Temple's bound with a proved gap for a 2×7 ladder in the Hubbard model

The 14 sites have one orbital each, and the 19 bonds are 1–2–…–7, 8–9–…–14, 1–8, 2–9, 3–10, 4–11, 5–12, 6–13 and 7–14. The Hamiltonian is H = −t Σ hᵢⱼ + U Σ nᵢ↑nᵢ↓, where hᵢⱼ = Σσ (c†ᵢσ cⱼσ + h.c.) hops along a bond. Here t = 1 and U = 4, so energies are in units of t.

With five electrons and total spin 1/2, this finite lattice model has 19,110 multiplets, with energies E₀ ≤ E₁ ≤ …. We bound E₀ from both sides, using only products of the Hamiltonian with vectors.

Bounds are rounded outwards: lower ones (including Temple's ρ) down, and upper ones (the mean energies) up. Differences and percentages come from the printed numbers.

Temple's inequality says that a state with mean energy m and variance σ² gives E₀ ≥ m − σ²/(ρ − m), provided that m < ρ ≤ E₁. It follows from ⟨(H − E₀)(H − ρ)⟩ ≥ 0. A Ritz value for E₁ is an upper bound, so it can't serve as ρ. But the repulsion is positive, so no level Eⱼ falls as U grows, and at U = 0 all are known. The one-electron levels are ±2.8478, ±2.4142, ±1.7654, ±1, ±0.8478, ±0.4142 and ±0.2346. Listing their occupations from the lowest up, the free doublets begin:

level | occupations | energy
E₀ | 221 | −12.2894
E₁ | 212 | −11.6406
E₂ | 2201 | −11.5240
E₃ | 22001 | −11.3718
E₄ | 122 | −11.2070
E₅ | 220001 | −10.9382

The free E₁ gives ρ = −11.641, but at U = 4 the best trial state has m = −11.2188173, which is above it. So start from E₅ ≥ −10.939 and raise U in steps, with the start and the steps planned from the numerical low spectrum up to the final U. Eⱼ ≥ x means that at most j levels lie below x, so finding i of them in a window under x leaves at most j − i below the window, there and at all larger U. Residuals verify each value to 10⁻⁴ (0.3 s in all, without the planning).

U | known | eigenvalues found below that | conclusion
0.65 | E₅ ≥ −10.939 | −10.9531 | E₄ ≥ −10.954
1 | E₄ ≥ −10.954 | −10.9690 | E₃ ≥ −10.970
1.5 | E₃ ≥ −10.970 | −10.9827 | E₂ ≥ −10.983
2 | E₂ ≥ −10.983 | −11.0031 | E₁ ≥ −11.004

So ρ = −11.004 is valid at U = 4, whereas such a chain from E₃ or E₄ is estimated to end near −11.39 or −11.24. The trial states are Lanczos vectors grown from the free ground doublet, which has Σ⟨nᵢ↑nᵢ↓⟩ = 4×0.0152 + 4×0.0469 + 4×0.0317 + 2×0.0312 = 0.4376, and so m ≈ −12.2894 + 4×0.4376. The tridiagonal matrix begins with −10.54, −2.05, 1.15, 2.47, 0.55 on its diagonal and 2.31, 3.32, 6.48, 4.69 beside it. Lehmann's bound is Temple's for the vector of the same Krylov space that makes it highest. Widths are shares of the 0.680 that m gains in all.

Lanczos steps | m ≥ E₀ | σ² | ρ − m | Temple | width | Lehmann | width
0 | −10.539 | 5.34 | −0.465 | no bound | – | no bound | –
1 | −11.128 | 0.672 | 0.124 | −16.6 | 805% | −16.2 | 746%
2 | −11.1878 | 0.2208 | 0.1838 | −12.39 | 177% | −12.09 | 133%
3 | −11.2098 | 0.0482 | 0.2058 | −11.45 | 35% | −11.40 | 28%
4 | −11.2149 | 0.0195 | 0.2109 | −11.308 | 14% | −11.275 | 8.8%
6 | −11.2179 | 0.00421 | 0.2139 | −11.238 | 3.0% | −11.229 | 1.6%
8 | −11.21867 | 0.000914 | 0.21467 | −11.2230 | 0.64% | −11.2209 | 0.33%
10 | −11.218796 | 0.000124 | 0.214796 | −11.21938 | 0.086% | −11.21914 | 0.051%
12 | −11.218814 | 0.0000202 | 0.214814 | −11.218909 | 0.014% | −11.218868 | 0.0079%
15 | −11.2188173 | 0.0000019 | 0.2148173 | −11.218827 | 0.0014% | −11.218822 | 0.00069%

Taking E₀ ≈ −11.2188173, after three steps the upper bound is off by 0.0090 and Temple's by 0.23. The inequality allows the admixed states to sit at ρ, 0.215 above E₀, while their typical excitation energy σ²/(m − E₀) is 0.0482/0.0090 ≈ 5.4. The numerical E₁ ≈ −10.651 in place of ρ would narrow Temple's last bracket by a factor of 2.64. Temple's last bound is −11.218827, and Lehmann's best gives −11.218822 ≤ E₀ ≤ −11.2188173. This doublet is nondegenerate, with the next at least 0.2148173 higher.